Which orbitals give the best lower bound from a few operators: one Be–O π bond and one unpaired electron of BeO⁻ at 1.44 Å

BeO⁻, with its nuclei 1.44 Å apart along z. We keep 3 electrons in 3 atom-centred combinations of ROHF/cc-pVTZ orbitals of the doublet, and freeze the other 10. They are 1 = p(Be), 2 = p(O), 3 = sp(Be).

Let a_p and b_p remove an up and a down electron from orbital p, and E_pq = a_p†a_q + b_p†b_q. Then H = Σ h_pq E_pq + ½ Σ (pq|rs) (E_pq E_rs − δ_qr E_ps) is defined by these rounded integrals, with h_pq = h_qp and (pq|rs) = (qp|rs) = (rs|pq). Any others are set to zero. That can drop small repulsion integrals. With that and the rounding, this H is only a model of the active space. Energies are in millihartree.
h11 = −480, h22 = −983, h33 = −538, h12 = −93
(11|11) = 365, (11|22) = 289, (11|33) = 306, (22|22) = 771, (22|33) = 216, (33|33) = 351
(12|12) = 6, (13|13) = 44, (23|23) = 2
(11|12) = −2, (22|12) = −16, (33|12) = −10
(13|23) = −6

E₀ is the lowest energy of this finite-basis H for N↑ = 2 up and N↓ = 1 down electrons. Write u_p = a_p†a_p and d_p = b_p†b_p for the occupations. ⟨H⟩ is linear in the moments, the expectation values of normal-ordered products, which make up the reduced density matrices (RDMs). As H is real, we can take the state to be real, so that a product and its adjoint have the same moment. Minimizing ⟨H⟩ over all values of the moments that meet a chosen set of necessary conditions is a semidefinite program, and gives a lower bound (the variational 2-RDM method, or bootstrap).

The N-representability conditions that we impose are:
- Sum rules: ⟨(N↑ − 2)X⟩ = ⟨(N↓ − 1)X⟩ = 0, where X is 1, a_p†a_q or b_p†b_q.
- Box bounds: a product of occupations has a moment between 0 and 1, and any other moment is within ±0.5.
- ⟨A†A⟩ ≥ 0 for each single operator A that is a product of one or two creators or annihilators.
- The square O†O has ⟨O†O⟩ ≥ 0 for every real combination O of the operators in a chosen basis, so that their moment matrix ⟨A†B⟩ is positive semidefinite. It has a block for each way of changing N↑ and N↓: a†a (with b†b and 1), a†b, b†a, aa, ba, bb, a†a†, a†b†, b†b†, a, b, a† and b†. Complete blocks give the P (pair), Q (hole pair) and G (particle–hole) conditions.

This H is small enough to diagonalize, so we do that first. To make a trial state, we take the main kets of the exact lowest state, and optimize and round their amplitudes. This trial state, which we don't normalize, gives an upper bound. In its kets, pq creates the singlet pair a_p†b_q† + a_q†b_p†, pp creates a_p†b_p†, and a lone p creates a_p†.
ψ = 100|22 3⟩ + 61|12 3⟩ + 13|11 3⟩ + 7|13 2⟩
Its energy is U ≈ −1435.190, and its correlation energy, counted from the determinant of its most occupied natural orbitals, is 13.1. The orbitals hold 0.42, 1.58 and 1.00 electrons. By the gap we mean U minus the lower bound, and by a gain or loss a rise or fall of the lower bound. We also solve with complete blocks beforehand, and use that bound and E₀ to judge our progress and decide when to stop.

We start with an empty basis. The bound is then −1671.0.

A complete block is the same condition in any orbitals, but a few operators are not, and nor are the box bounds. We add up to 16 operators in these orbitals, and then start again in localized orbitals that span the same space. To set that budget, we made a first run in each set of orbitals, not shown here. Each could go past 12 operators while its gap was still large, but had to stop once it had 24 or more. They added 21 and 16 respectively. We took the smallest number, but at least 12. At each step we look for single operators or small groups that would rule out the current minimizer, and shortlist them, mainly by cheap estimates that use ψ. We try each candidate by solving again, and keep the one that raises the bound most per operator. Those that we show or work through are picked afterwards: the winner, and a sample that favours large gains and violations. Choices are made before rounding, and ties or very near ties are broken arbitrarily. Gains, losses and computed bounds follow from the rounded gaps, so a very small gain or loss shows as zero. Moments, matrix entries, weights and other diagnostics are each rounded from unrounded values, so they can disagree in the last digits, or show as zero when small. Numbers are computed in floating point unless they are called proved. Proved bounds are rounded outwards, and the windows between them come from the printed numbers, as do percentages. By the minimizer we mean the optimal moments, taken near their analytic centre if they aren't unique.

The dual solution is a certificate: it writes ⟨H⟩ as the bound plus nonnegative terms, such as weighted squares. A term's slack is its value in ψ, so the slacks add up to the gap and show where the bound, or ψ, falls short. In a tight certificate, an operator's square can therefore have a large weight only if the operator nearly annihilates ψ. A certificate's split into squares isn't unique, so squares that we quote in different places can come from different splits.

Step 1. The gap is 235.8. We try 22 candidates, and show 12.
Terms with most slack, taking at most one from each block: 88(0.5 + ⟨a1†b1†b3a3⟩) has 44; 88(0.5 + ⟨a1†b3†b1a3⟩) has 42.
(a) The minimizer has ⟨a1†b1†b3a3⟩ = −0.5 (0.00 in ψ; coefficient 88 in ⟨H⟩, counting every term with this moment), ⟨u1⟩ = 0, ⟨d3⟩ = 0, ⟨u1u3⟩ = 0 and ⟨d1d3⟩ = 0. For O = a3†a1 + b1†b3,
⟨O†O⟩ = [⟨u1⟩ − ⟨u1u3⟩] + [⟨d3⟩ − ⟨d1d3⟩] + 2⟨a1†b1†b3a3⟩ = 0.00 + 0.00 − 1.00 = −1.00, against 0.01 in ψ.
Adding a3†a1 and b1†b3 would constrain ⟨a1†b1†b3a3⟩, whose box-bound term has slack 44. They gain 44.0.
(b) The minimizer has ⟨a1†b3†b1a3⟩ = −0.5 (−0.02 in ψ; coefficient 88 in ⟨H⟩) and ⟨a1†b3†b2a3⟩ = 0.5 (−0.04 in ψ; coefficient −12 in ⟨H⟩). For A = a3†a1, B = b3†b1 and C = b3†b2,
⟨A†A⟩ = ⟨u1⟩ − ⟨u1u3⟩ = 0
⟨A†B⟩ = ⟨a1†b3†b1a3⟩ = −0.5, ⟨B†B⟩ = ⟨d1⟩ − ⟨d1d3⟩ = 0
⟨A†C⟩ = ⟨a1†b3†b2a3⟩ = 0.5, ⟨B†C⟩ = ⟨b1†b2⟩ − ⟨d3b1†b2⟩ = 0.5, ⟨C†C⟩ = ⟨d2⟩ − ⟨d2d3⟩ = 1
So O = A + B − 0.6C has ⟨O†O⟩ = −1.8, against 0.04 in ψ.
Adding a3†a1, b3†b1 and b3†b2 would constrain ⟨a1†b3†b1a3⟩, ⟨b1†b2⟩ and ⟨a1†b3†b2a3⟩, whose box-bound terms have slack 42 + 26 + 6 = 74. They gain 88.9.
(c) The minimizer has ⟨d1⟩ = 0, ⟨u1d3⟩ = 0 and ⟨u3d1⟩ = 0. For O = a1†b3 − a3†b1,
⟨O†O⟩ = [⟨d3⟩ − ⟨u1d3⟩] + [⟨d1⟩ − ⟨u3d1⟩] + 2⟨a1†b1†b3a3⟩ = 0.00 + 0.00 − 1.00 = −1.00, against 0 in ψ.
Adding a1†b3 and a3†b1 would constrain ⟨a1†b1†b3a3⟩, whose box-bound term has slack 44. They gain 44.0.
Gains from other candidates: a3†a1 and b3†b1 → 44.0; a1†b1, a1†b2 and a3†b3 → 57.3; a1†b1, a2†b1 and a3†b3 → 58.0; b1†a1 and b1†a2 → 15.1; b1†a1, b1†a2 and b2†a2 → 27.9; b1a1 and b3a3 → 44.0; a1†b1†, a1†b2† and a2†b1† → 26.9; a1†b1† and a3†b3† → 34.7; a1†b2†, a2†b1† and a3†b3† → 18.0.
We keep a3†a1, b3†b1 and b3†b2. The operator b3†b2 − 2.2 b3†b1 takes an electron from the antibonding combination of p(O) and p(Be), φ2 − 2.2φ1 (where φ_p is orbital p), which holds only 0.014 down electrons. So its square averages to only 0.083 in ψ, against 0.81 for b3†b2 alone. The new certificate has b3†b2 in the square of b3†b1 − 0.6 b3†b2 + 0.06 a3†a1, with weight 162, and its cross terms with b3†b2 supply all of the coefficient −12 of ⟨a1†b3†b2a3⟩ in ⟨H⟩.

Step 2. The gap is 146.9. We try 22 candidates, and show 8.
(a) The minimizer has ⟨a1†b1†b3a3⟩ = −0.5 (0.00 in ψ; coefficient 88 in ⟨H⟩), ⟨u1⟩ = 0.01, ⟨d3⟩ = 0.01, ⟨u1u3⟩ = 0 and ⟨d1d3⟩ = 0. For O = a3†a1 + b1†b3,
⟨O†O⟩ = [⟨u1⟩ − ⟨u1u3⟩] + [⟨d3⟩ − ⟨d1d3⟩] + 2⟨a1†b1†b3a3⟩ = 0.01 + 0.01 − 1.00 = −0.98, against 0.01 in ψ.
Adding b1†b3 would constrain ⟨a1†b1†b3a3⟩, whose box-bound term has slack 44. It gains 43.9.
(b) The minimizer has ⟨d1a1†a2⟩ = −0.5 (0.04 in ψ; coefficient −4 in ⟨H⟩), ⟨u2⟩ = 1 (0.77 in ψ), ⟨d1⟩ = 0.27, ⟨u1d1⟩ = 0, ⟨u2d1⟩ = 0.27 and ⟨a1†a2⟩ = 0.5. For O = a2†b1† + 0.7 a1†b1†,
⟨O†O⟩ = [1 − ⟨u2⟩ − ⟨d1⟩ + ⟨u2d1⟩] + 0.49[1 − ⟨u1⟩ − ⟨d1⟩ + ⟨u1d1⟩] + 1.4[⟨d1a1†a2⟩ − ⟨a1†a2⟩] = 0.00 + 0.35 − 1.40 = −1.05, against less than 0.01 in ψ.
Adding a1†b1† and a2†b1† would constrain ⟨a1†a2⟩ and ⟨d1a1†a2⟩, whose box-bound terms have slack 10 + 4 = 14. They gain 15.4.
(c) The minimizer has ⟨a2†b3†b1a3⟩ = 0.5 (0.01 in ψ; coefficient −12 in ⟨H⟩) and ⟨a2†b3†b2a3⟩ = −0.5 (0.03 in ψ; coefficient 4 in ⟨H⟩). For A = a3†a2, B = b3†b1 and C = b3†b2,
⟨A†A⟩ = ⟨u2⟩ − ⟨u2u3⟩ = 0.01
⟨A†B⟩ = ⟨a2†b3†b1a3⟩ = 0.5, ⟨B†B⟩ = ⟨d1⟩ − ⟨d1d3⟩ = 0.27
⟨A†C⟩ = ⟨a2†b3†b2a3⟩ = −0.5, ⟨B†C⟩ = ⟨b1†b2⟩ − ⟨d3b1†b2⟩ = 0.44, ⟨C†C⟩ = ⟨d2⟩ − ⟨d2d3⟩ = 0.72
So O = A − 0.8B + 0.6C has ⟨O†O⟩ = −1.4, against 0.08 in ψ.
Adding a3†a2 would constrain ⟨a1†a2⟩, ⟨u3a1†a2⟩, ⟨a2†b3†b1a3⟩ and ⟨a2†b3†b2a3⟩, whose box-bound terms have slack 10 + 10 + 6 + 2 = 28. It gains 8.0.
Gains from other candidates: a2†a3, a3†a2 and b1†b3 → 59.9; a1†b3 and a3†b1 → 44.0; b1†a1 and b1†a2 → 14.3; b1a1 and b3a3 → 44.0; a1†b1† and a3†b3† → 29.5.
We keep b1†b3, which moves an electron from sp(Be) to p(Be). The new certificate has b1†b3 in the square of a3†a1 + 0.29 b1†b3 + 0.29 b3†b1 − 0.04 b3†b2, with weight 153, and its cross terms with b1†b3 supply all of the coefficient 88 of ⟨a1†b1†b3a3⟩ in ⟨H⟩.

Step 3. The gap is 103.0. We try 22 candidates, and show 8.
Terms with most slack: 102(0.5 − ⟨a1†a2⟩) has 10; 102(0.5 − ⟨u3a1†a2⟩) has 10; 12(0.5 + ⟨a1†b2†b1a2⟩) has 8.
(a) The minimizer has ⟨u1u3⟩ = 0 (0.23 in ψ), ⟨u3a1†a2⟩ = 0.5 (0.40 in ψ; coefficient −8 in ⟨H⟩) and ⟨u2u3⟩ = 0.99. For O = a3a1 − 0.4 a3a2,
⟨O†O⟩ = ⟨u1u3⟩ + 0.16⟨u2u3⟩ − 0.8⟨u3a1†a2⟩ = 0.00 + 0.16 − 0.40 = −0.24, against 0.031 in ψ.
Adding a3a1 and a3a2 would constrain ⟨u3a1†a2⟩, whose box-bound term has slack 10. They gain 29.8.
(b) The minimizer has ⟨a2†b3†b1a3⟩ = 0.5 (0.01 in ψ; coefficient −12 in ⟨H⟩), ⟨u3⟩ = 0.99, ⟨d3⟩ = 0.01 and ⟨d1d3⟩ = 0. For O = a2†a3 − b1†b3,
⟨O†O⟩ = [⟨u3⟩ − ⟨u2u3⟩] + [⟨d3⟩ − ⟨d1d3⟩] − 2⟨a2†b3†b1a3⟩ = 0.00 + 0.01 − 1.00 = −0.99, against 0.22 in ψ.
Adding a2†a3 would constrain ⟨a2†b1†b3a3⟩, ⟨a2†b3†b1a3⟩ and ⟨a2†b2†b3a3⟩, whose box-bound terms have slack 6 + 6 + 2 = 14. It gains 14.0.
(c) The minimizer has ⟨a2†b1†b3a3⟩ = 0.5 (0.00 in ψ; coefficient −12 in ⟨H⟩) and ⟨u2⟩ = 1. For O = a3†a2 − b1†b3,
⟨O†O⟩ = [⟨u2⟩ − ⟨u2u3⟩] + [⟨d3⟩ − ⟨d1d3⟩] − 2⟨a2†b1†b3a3⟩ = 0.01 + 0.01 − 1.00 = −0.98, against 0.01 in ψ.
Adding a3†a2 would constrain ⟨a1†a2⟩, ⟨u3a1†a2⟩, ⟨a2†b1†b3a3⟩, ⟨a2†b3†b1a3⟩ and ⟨a2†b3†b2a3⟩, whose box-bound terms have slack 10 + 10 + 6 + 6 + 2 = 34. It gains 13.9.
Gains from other candidates: a2†a1, u3 and b2†b1 → 26.5; a2†b3 and a3†b1 → 6.0; a1†b1†, a1†b2† and a2†b1† → 23.6; a1†b1† and a2†b1† → 15.3; a1† and a2† → 29.8.
We keep a3a1 and a3a2. The operator a3a2 − 1.9 a3a1 takes an electron from the antibonding combination of p(O) and p(Be), φ2 − 1.9φ1, which holds only 0.017 up electrons. So its square averages to only 0.066 in ψ, against 0.77 for a3a2 alone. The new certificate has a3a2 in the square of a3a1 − 0.73 a3a2, with weight 147.

Step 4. The gap is 73.2. We try 22 candidates.
Slack in each block or other part of the certificate, leaving out any that rounds to zero: box bounds 55, single operators 5, a†a 6, aa 7.
The off-diagonal moments that lower the minimizer's energy most, relative to ψ, are ⟨b1†b2⟩ = 0.44 (0.37 in ψ; coefficient −186 in ⟨H⟩), ⟨a1†a2⟩ = 0.47 (0.40 in ψ; coefficient −186 in ⟨H⟩) and ⟨d3a1†a2⟩ = 0.47 (0.00 in ψ; coefficient −20 in ⟨H⟩).
As a check, we then solve for each operator not yet in block a†a, with these gains: the constant → 0.0; u1 → 0.0; a1†a2 → 0.0; a1†a3 → 5.7; a2†a1 → 0.0; u2 → 0.0; a2†a3 → 13.3; a3†a2 → 13.9; u3 → 0.0; d1 → 0.0; b1†b2 → 0.0; b2†b1 → 0.0; d2 → 0.0; b2†b3 → 6.0; d3 → 0.0.
The best of these is also the best of our candidates. We keep a3†a2, which moves an electron from p(O) to sp(Be).

In tables, O combines the new operators, and perhaps some already in the basis, so that its square has a negative average at the minimizer.

Steps 5 to 8, showing only what we keep:
step | gap | add | O | ⟨O†O⟩ | in ψ | gain
5 | 59.3 | b2†b3 | a3†a1 − b2†b3 | −1.0 | 0.01 | 8.0
6 | 51.3 | b1†a1, b1†a2, b2†a2 | b1†a1 − b1†a2 − 0.8 b2†a2 | −2.6 | 0.01 | 23.7
7 | 27.55 | b2†a1 | b2†a1 − 0.7 b1†a2 | −0.48 | 0.41 | 6.13
8 | 21.42 | a1†b1, a1†b2, a2†b1, a2†b2 | a1†b2 − 0.8 a1†b1 − 0.8 a2†b1 + 0.7 a2†b2 | −0.80 | 0.036 | 15.48

With 16 operators added, the bound is −1441.13 and the gap is 5.94.

The sum-of-squares certificate for the conditions that we chose, rounded to rational numbers and verified in exact arithmetic, proves E₀ ≥ −1441.14. These are some of its main squares:
weight | operator | slack
98 | b3†b1 + 0.45 a3†a1 − 0.42 b3†b2 + 0.29 b1†b3 + … | 1.5
79 | a2†b2 + 0.66 a1†b2 | 0.1
42 | b1†a2 − 0.89 b2†a1 + 0.87 b2†a2 − 0.86 b1†a1 | 0.8
The operator b3†b1 − 0.5 b3†b2 takes an electron from the antibonding combination of p(Be) and p(O), φ1 − 0.5φ2, which holds only 0.015 down electrons. So its square averages to only 0.019 in ψ, against 0.18 for b3†b1 alone.
The operator a2†b2 + 0.5 a1†b2 puts an electron into the bonding combination of p(O) and p(Be), φ2 + 0.5φ1, which already holds 0.98 up electrons. So its square averages to only 0.0072 in ψ, against 0.22 for a2†b2 alone.
The operator b1†a2 − 1.9 b1†a1 takes an electron from the antibonding combination of p(O) and p(Be), φ2 − 1.9φ1, which holds only 0.017 up electrons. So its square averages to only 0.028 in ψ, against 0.60 for b1†a2 alone.

With the trial state, we have proved −1441.14 ≤ E₀ ≤ −1435.18, a window of 5.96, or 45% of ψ's correlation energy. Our earlier diagonalization gave E₀ ≈ −1435.19, so the lower bound is off by 5.95 and the upper by 0.01.

Now take localized orbitals. In terms of the first set of orbitals χ, they are:
1 = π(Be–O) ≈ 0.41χ1 + 0.91χ2
2 = sp(Be) ≈ χ3
3 = π*(Be–O) ≈ 0.91χ1 − 0.41χ2
The integrals are rounded afresh, so E₀ may change a little:
h11 = −968, h22 = −538, h33 = −494, h13 = 126
(11|11) = 608, (11|22) = 223, (11|33) = 370, (22|22) = 351, (22|33) = 298, (33|33) = 365
(12|12) = 4, (13|13) = 88, (23|23) = 42
(11|13) = −147, (22|13) = 27, (33|13) = −16
(12|23) = 12

As before, we first diagonalize H, solve with complete blocks, and make a trial state:
ψ = 50|11 2⟩ − 6|33 2⟩ − 3|12 3⟩ + |13 2⟩
Its energy is U ≈ −1435.720, and its correlation energy, counted from its first ket, is 11.7. The orbitals hold 1.96, 1.00 and 0.04 electrons.

With the same starting basis, the bound is −2260.

Step 1. The gap is 824. We try 22 candidates, and show 12.
(a) The minimizer has ⟨u1b1†b3⟩ = 0.5 (0.02 in ψ; coefficient −294 in ⟨H⟩), ⟨a1†b3†b1a3⟩ = −0.5 (0.00 in ψ; coefficient 176 in ⟨H⟩), ⟨d3a1†a3⟩ = −0.5 (0.00 in ψ; coefficient −32 in ⟨H⟩), ⟨d1⟩ = 1, ⟨d3⟩ = 0, ⟨u1d1⟩ = 1, ⟨u1d3⟩ = 0, ⟨u3d3⟩ = 0 and ⟨b1†b3⟩ = −0.25. For O = a1†b1 + a1†b3 − 0.9 a3†b3,
⟨O†O⟩ = [⟨d1⟩ − ⟨u1d1⟩] + [⟨d3⟩ − ⟨u1d3⟩] + 0.81[⟨d3⟩ − ⟨u3d3⟩] + 2[⟨b1†b3⟩ − ⟨u1b1†b3⟩] + 1.8⟨a1†b3†b1a3⟩ + 1.8⟨d3a1†a3⟩ = 0.00 + 0.00 + 0.00 − 1.50 − 0.90 − 0.90 = −3.30, against less than 0.01 in ψ.
Adding a1†b1, a1†b3 and a3†b3 would constrain ⟨a1†b3†b1a3⟩, ⟨u1b1†b3⟩ and ⟨d3a1†a3⟩, whose box-bound terms have slack 88 + 81 + 42 = 211. They gain 391.
(b) The minimizer has ⟨a1†a3⟩ = −0.5 (0.08 in ψ; coefficient 252 in ⟨H⟩), ⟨d1a1†a3⟩ = 0.5 (0.08 in ψ; coefficient −294 in ⟨H⟩), ⟨u1⟩ = 1, ⟨u3⟩ = 0 and ⟨u3d1⟩ = 0. For O = a1†b1† − a3†b1†,
⟨O†O⟩ = [1 − ⟨u1⟩ − ⟨d1⟩ + ⟨u1d1⟩] + [1 − ⟨u3⟩ − ⟨d1⟩ + ⟨u3d1⟩] − 2[⟨d1a1†a3⟩ − ⟨a1†a3⟩] = 0.00 + 0.00 − 2.00 = −2.00, against 0.01 in ψ.
Adding a1†b1† and a3†b1† would constrain ⟨d1a1†a3⟩ and ⟨a1†a3⟩, whose box-bound terms have slack 75 + 48 = 123. They gain 250.
(c) The minimizer has ⟨a1†a3⟩ = −0.5 (0.08 in ψ; coefficient 252 in ⟨H⟩) and ⟨u1b1†b3⟩ = 0.5 (0.02 in ψ; coefficient −294 in ⟨H⟩). For A = a1†b1†, B = a3†b1† and C = a1†b3†,
⟨A†A⟩ = 1 − ⟨u1⟩ − ⟨d1⟩ + ⟨u1d1⟩ = 0
⟨A†B⟩ = −⟨a1†a3⟩ + ⟨d1a1†a3⟩ = 1, ⟨B†B⟩ = 1 − ⟨u3⟩ − ⟨d1⟩ + ⟨u3d1⟩ = 0
⟨A†C⟩ = −⟨b1†b3⟩ + ⟨u1b1†b3⟩ = 0.75, ⟨B†C⟩ = ⟨a1†b3†b1a3⟩ = −0.5, ⟨C†C⟩ = 1 − ⟨u1⟩ − ⟨d3⟩ + ⟨u1d3⟩ = 0
So O = A − 0.9B − 0.8C has ⟨O†O⟩ = −3.7, against less than 0.01 in ψ.
Adding a1†b1†, a1†b3† and a3†b1† would constrain ⟨a1†b3†b1a3⟩, ⟨u1b1†b3⟩, ⟨d1a1†a3⟩ and ⟨a1†a3⟩, whose box-bound terms have slack 88 + 81 + 75 + 48 = 292. They gain 516.
Gains from other candidates: a1†a3, u2 and b1†b3 → 237; a1†b1 and a1†b3 → 178; a1†b1, a1†b3 and a2†b2 → 194; a1†b1 and a3†b3 → 88; a1†b2 and a3†b2 → 168; a2†b1 and a2†b3 → 84; b1†a1, b1†a3 and b2†a2 → 240; b1†a1, b1†a3 and b3†a3 → 305; b1†a1 and b3†a3 → 88.
We keep a1†b1†, a1†b3† and a3†b1†. Since a1†b1† puts an electron into the nearly full π(Be–O), it nearly annihilates ψ, and its square averages to only 0.014 there. The new certificate has a1†b1† in the square of a1†b1† − 0.54 a1†b3† − 0.45 a3†b1†, with weight 310, and its cross terms with a1†b1† supply −282 of the coefficient −294 of ⟨d1a1†a3⟩ in ⟨H⟩.

Step 2. The gap is 308. We try 22 candidates, and show 7.
Terms with most slack: 176(0.5 + ⟨a1†b1†b3a3⟩) has 67; 84(0.5 + ⟨a2†b2†b3a3⟩) has 42.
(a) The minimizer has ⟨a1†b1†b3a3⟩ = −0.5 (−0.12 in ψ; coefficient 176 in ⟨H⟩), ⟨u1⟩ = 1, ⟨u3⟩ = 0, ⟨d1⟩ = 1, ⟨d3⟩ = 0, ⟨u1d1⟩ = 1 and ⟨u3d3⟩ = 0. For O = a1†b1† + 0.4 a3†b3†,
⟨O†O⟩ = [1 − ⟨u1⟩ − ⟨d1⟩ + ⟨u1d1⟩] + 0.16[1 − ⟨u3⟩ − ⟨d3⟩ + ⟨u3d3⟩] + 0.8⟨a1†b1†b3a3⟩ = 0.00 + 0.16 − 0.40 = −0.24, against 0.077 in ψ.
Adding a3†b3† would constrain ⟨a1†b1†b3a3⟩, ⟨u3b1†b3⟩, ⟨d3a1†a3⟩ and ⟨a1†a3⟩, whose box-bound terms have slack 67 + 38 + 12 + 2 = 119. It gains 83.
(b) The minimizer has ⟨u3b1†b3⟩ = 0.5 (−0.01 in ψ; coefficient −32 in ⟨H⟩), ⟨a1†a3⟩ = 0.5 (0.08 in ψ; coefficient 252 in ⟨H⟩), ⟨u1u3⟩ = 0 and ⟨d1d3⟩ = 0. For O = u3 − b1†b3 − 0.6 a3†a1,
⟨O†O⟩ = ⟨u3⟩ + [⟨d3⟩ − ⟨d1d3⟩] + 0.36[⟨u1⟩ − ⟨u1u3⟩] − 2⟨u3b1†b3⟩ − 1.2⟨a1†a3⟩ + 1.2⟨a1†b1†b3a3⟩ = 0.00 + 0.00 + 0.36 − 1.00 − 0.60 − 0.60 = −1.84, against 0.18 in ψ.
Adding a3†a1, u3 and b1†b3 would constrain ⟨a1†b1†b3a3⟩, ⟨u3b1†b3⟩ and ⟨a1†a3⟩, whose box-bound terms have slack 67 + 38 + 2 = 107. They gain 101.
Gains from other candidates: a1†b3 and a3†b1 → 77; a2†b2, a3†b1 and a3†b3 → 59; b1†a3, b3†a1 and b3†a3 → 81; b2a1, b3a2 and b2a3 → 97; a2†b2† → 28.
We keep a3†b3†, which puts a pair into π*(Be–O). To see why a1†b1† and a3†b3† go together, note that a1†b1†|33 2⟩ = a3†b3†|11 2⟩. These kets have amplitudes −6 and 50 in ψ, so they cancel in a1†b1† + 0.12 a3†b3†. Its square averages to 0 in ψ, against 0.014 for a1†b1† alone. The new certificate has a3†b3† in the square of a1†b1† − 0.25 a3†b1† − 0.22 a1†b3† + 0.12 a3†b3†, with weight 716, and its cross terms with a3†b3† supply all of the coefficient 176 of ⟨a1†b1†b3a3⟩ in ⟨H⟩.

Step 3. The gap is 225.1. We try 22 candidates, and show 10.
Terms with most slack: 84(0.5 + ⟨a2†b2†b3a3⟩) has 42; 84(0.5 + ⟨a2†b3†b2a3⟩) has 42.
(a) The minimizer has ⟨d3a1†a3⟩ = 0.5 (0.00 in ψ; coefficient −32 in ⟨H⟩), ⟨a2†b3†b2a3⟩ = −0.5 (0.00 in ψ; coefficient 84 in ⟨H⟩), ⟨a1†b2†b3a2⟩ = −0.5 (−0.01 in ψ; coefficient 24 in ⟨H⟩), ⟨d2⟩ = 0.02, ⟨d3⟩ = 0, ⟨u1d3⟩ = 0, ⟨u2d2⟩ = 0.02 and ⟨u3d3⟩ = 0. For O = a1†b3 − a2†b2 + a3†b3,
⟨O†O⟩ = [⟨d3⟩ − ⟨u1d3⟩] + [⟨d2⟩ − ⟨u2d2⟩] + [⟨d3⟩ − ⟨u3d3⟩] + 2⟨a1†b2†b3a2⟩ − 2⟨d3a1†a3⟩ + 2⟨a2†b3†b2a3⟩ = 0.00 + 0.00 + 0.00 − 1.00 − 1.00 − 1.00 = −3.00, against 0.01 in ψ.
Adding a1†b3, a2†b2 and a3†b3 would constrain ⟨a2†b3†b2a3⟩, ⟨d3a1†a3⟩ and ⟨a1†b2†b3a2⟩, whose box-bound terms have slack 42 + 24 + 12 = 78. They gain 94.6.
(b) The minimizer has ⟨a2†b2†b1a3⟩ = −0.5 (0.00 in ψ; coefficient 24 in ⟨H⟩), ⟨u2⟩ = 1, ⟨u3⟩ = 0.02, ⟨d1⟩ = 0.98 and ⟨u3d1⟩ = 0. For O = a2†b2† + a3†b1†,
⟨O†O⟩ = [1 − ⟨u2⟩ − ⟨d2⟩ + ⟨u2d2⟩] + [1 − ⟨u3⟩ − ⟨d1⟩ + ⟨u3d1⟩] + 2⟨a2†b2†b1a3⟩ = 0.00 + 0.00 − 1.00 = −1.00, against less than 0.01 in ψ.
Adding a2†b2† would constrain ⟨a2†b2†b3a3⟩, ⟨a1†b3†b2a2⟩, ⟨a2†b2†b1a3⟩ and ⟨a1†b1†b2a2⟩, whose box-bound terms have slack 42 + 12 + 12 + 4 = 70. It gains 63.7.
Gains from other candidates: a1†a3 and d3 → 40.1; a2†a3 and b3†b2 → 41.9; a1†b3 and a3†b3 → 40.6; a2†b1 and a2†b3 → 36.4; a2†b3 and a3†b2 → 42.0; b2a2 and b3a3 → 41.8; b3a2 and b2a3 → 41.8; a1†b2†, a2†b1† and a3†b2† → 60.0.
We keep a2†b2†, which puts a pair into sp(Be). The new certificate has a2†b2† in the square of a2†b2† + 0.15 a3†b3† + 0.04 a1†b3† + 0.04 a3†b1† + …, with weight 271, and its cross terms with a2†b2† supply all of the coefficient 84 of ⟨a2†b2†b3a3⟩ in ⟨H⟩.

Step 4. The gap is 161.4. We try 22 candidates, and show 12.
Terms with most slack: 84(0.5 + ⟨a2†b3†b2a3⟩) has 42; 51(0.5 − ⟨d3a1†a3⟩) has 25.
(a) The minimizer has ⟨a1†b2†b3a2⟩ = −0.5 (−0.01 in ψ; coefficient 24 in ⟨H⟩) and ⟨d2a1†a3⟩ = −0.50 (0.00 in ψ; coefficient 54 in ⟨H⟩). For A = a1†b2†, B = a2†b3† and C = a3†b2†,
⟨A†A⟩ = 1 − ⟨u1⟩ − ⟨d2⟩ + ⟨u1d2⟩ = 0
⟨A†B⟩ = ⟨a1†b2†b3a2⟩ = −0.5, ⟨B†B⟩ = 1 − ⟨u2⟩ − ⟨d3⟩ + ⟨u2d3⟩ = 0.02
⟨A†C⟩ = −⟨a1†a3⟩ + ⟨d2a1†a3⟩ = −1.00, ⟨B†C⟩ = ⟨a2†b3†b2a3⟩ = −0.5, ⟨C†C⟩ = 1 − ⟨u3⟩ − ⟨d2⟩ + ⟨u3d2⟩ = 0.96
So O = A + 0.8B + 0.7C has ⟨O†O⟩ = −2.3, against 0.38 in ψ.
Adding a1†b2†, a2†b3† and a3†b2† would constrain ⟨a2†b3†b2a3⟩, ⟨a1†b2†b3a2⟩ and ⟨a1†a3⟩, whose box-bound terms have slack 42 + 12 + 10 = 64. They gain 82.3, though none of them helps alone.
(b) The minimizer has ⟨a1†b2†b1a2⟩ = −0.5 (0.00 in ψ; coefficient 8 in ⟨H⟩) and ⟨a1†b2†b3a2⟩ = −0.5 (−0.01 in ψ; coefficient 24 in ⟨H⟩). For A = a1†b2†, B = a2†b1†, C = a2†b3† and D = a3†b2†,
⟨A†A⟩ = 1 − ⟨u1⟩ − ⟨d2⟩ + ⟨u1d2⟩ = 0
⟨A†B⟩ = ⟨a1†b2†b1a2⟩ = −0.5, ⟨B†B⟩ = 1 − ⟨u2⟩ − ⟨d1⟩ + ⟨u2d1⟩ = 0
⟨A†C⟩ = ⟨a1†b2†b3a2⟩ = −0.5, ⟨B†C⟩ = −⟨b1†b3⟩ + ⟨u2b1†b3⟩ = −0.50, ⟨C†C⟩ = 1 − ⟨u2⟩ − ⟨d3⟩ + ⟨u2d3⟩ = 0.02
⟨A†D⟩ = −⟨a1†a3⟩ + ⟨d2a1†a3⟩ = −1.00, ⟨B†D⟩ = ⟨a2†b1†b2a3⟩ = −0.5, ⟨C†D⟩ = ⟨a2†b3†b2a3⟩ = −0.5, ⟨D†D⟩ = 1 − ⟨u3⟩ − ⟨d2⟩ + ⟨u3d2⟩ = 0.96
So O = A + 0.8B + 0.8C + 0.7D has ⟨O†O⟩ = −4.3, against 0.33 in ψ.
Adding a1†b2†, a2†b1†, a2†b3† and a3†b2† would constrain ⟨a2†b3†b2a3⟩, ⟨a1†b2†b3a2⟩, ⟨a2†b1†b2a3⟩, ⟨a1†a3⟩ and ⟨a1†b2†b1a2⟩, whose box-bound terms have slack 42 + 12 + 11 + 10 + 4 = 79. They gain 133.9.
Gains from other candidates: a2†a3 and b2†b3 → 41.7; a1†b3, a2†b2 and a3†b3 → 95.5; b1†a3, b2†a2 and b3†a3 → 70.2; b2†a2 and b3†a3 → 22.3; b2a1, b1a2, b3a2 and b2a3 → 108.6; b2a1 and b3a2 → 12.0; b2a1, b3a2 and b2a3 → 93.7; b3a2 and b2a3 → 41.8; b1a3 and b3a3 → 36.3; a1†b2†, a2†b1† and a3†b2† → 60.2.
We keep a1†b2†, a2†b1†, a2†b3† and a3†b2†.

Steps 5 to 8, showing only what we keep:
step | gap | add | O | ⟨O†O⟩ | in ψ | gain
5 | 27.45 | a2†b2, a3†b3 | a2†b2 − a3†b3 | −0.50 | 0.002 | 15.50
6 | 11.95 | a2†b3, a3†b2 | a2†b3 − a3†b2 | −0.27 | 0 | 5.95
7 | 6.00 | a1†b2 | a1†b2 − 0.9 a3†b2 | −0.20 | 0 | 2.79
8 | 3.21 | a1†b3, a3†b1 | a1†b3 − 0.2 a3†b1 | −0.010 | 0.0062 | 3.17

With 16 operators added, the bound is −1435.756 and the gap is 0.036.

For a proof in whole numbers, we take the conditions that we chose, and leave out operators or split blocks wherever that loses little. We then search for whole numbers near their sum-of-squares certificate for 40⟨H⟩, by lattice reduction and simulated annealing. Each Gram matrix Z below is given by its lower triangle. It is positive semidefinite, since in Gaussian elimination every pivot is positive, and so Σ Z_AB ⟨A†B⟩ ≥ 0.

a1†b3: 14888
a3†b3: 1924 9291
a2†b2: −217 −1572 830
a3†b1: −1824 −284 0 226
Pivots: 14888, 9042, 563, 0.12

a3†b2: 2276
a2†b3: −1608 2040
Pivots: 2276, 904

a1†b1†: 18148
a1†b3†: −5480 11276
a2†b2†: 160 480 9827
a3†b1†: −6942 3520 480 3493
a3†b3†: 1696 222 72 −524 215
Pivots: 18148, 9621, 9797, 605, 0.07

a2†b1†: 7874
a2†b3†: 1480 771
a1†b2†: 160 263 115
a3†b2†: 480 108 18 30
Pivots: 7874, 493, 1.7, 0.08

Sum rules: (N↑ − 2)(−9642 + 4900 u1 + 1200 a1†a3 + 3860 u2 + 6380 u3 + 11533 d1 − 800 b1†b3 + 14166 d2 + 23676 d3) + (N↓ − 1)(13635 − 5361 u1 + 2124 a1†a3 − 10487 u2 − 5207 d1 + 1200 b1†b3 − 6236 d2 − 3674 d3)
Subtract the averages of all these from 40⟨H⟩. For example, these coefficients of 40⟨H⟩ split as follows:
⟨a1†a3⟩: 10080 = 13404 (a†b†) − 3324 (sum rules)
⟨b1†b3⟩: 10080 = −568 (a†b) + 9048 (a†b†) + 1600 (sum rules)
⟨u1b1†b3⟩: −11760 = −10960 (a†b†) − 800 (sum rules)
⟨u2a1†a3⟩: 1200 = 1200 (sum rules)
⟨d1a1†a3⟩: −11760 = −13884 (a†b†) + 2124 (sum rules)
⟨a1†b1†b3a3⟩: 7040 = 3648 (a†b) + 3392 (a†b†)
⟨u2b1†b3⟩: 2160 = 2960 (a†b†) − 800 (sum rules)
⟨a2†b1†b2a3⟩: 960 = 960 (a†b†)
⟨u3b1†b3⟩: −1280 = 568 (a†b) − 1048 (a†b†) − 800 (sum rules)
The remainder is −57398 − 33⟨u2⟩ + 43⟨d2⟩ + 97⟨u1d3⟩ + 1364⟨u2d2⟩ + 20203⟨d1d2⟩ + 20161⟨d1d3⟩ + 20150⟨d2d3⟩, which by the box bounds is at least −57431.
So E₀ ≥ −57431/40. The computed bound was −1435.756, so this shorter proof gives up 0.019.

With the trial state, we have proved −1435.775 ≤ E₀ ≤ −1435.719, a window of 0.056, or 0.48% of ψ's correlation energy. Our earlier diagonalization gave E₀ ≈ −1435.747, so the lower bound is off by 0.028 and the upper by 0.028.

Each set of orbitals has its own trial state, and complete blocks would leave them gaps of 0.002 and 0.027. So to compare them, we give how far each gap is above that:
operators added, at most | atom-centred orbitals | localized orbitals
0 | 235.8 | 824
3 | 146.9 | 308
6 | 73.2 | 161.4
10 | 51.3 | 27.42
13 | 21.42 | 5.97
16 | 5.94 | 0.009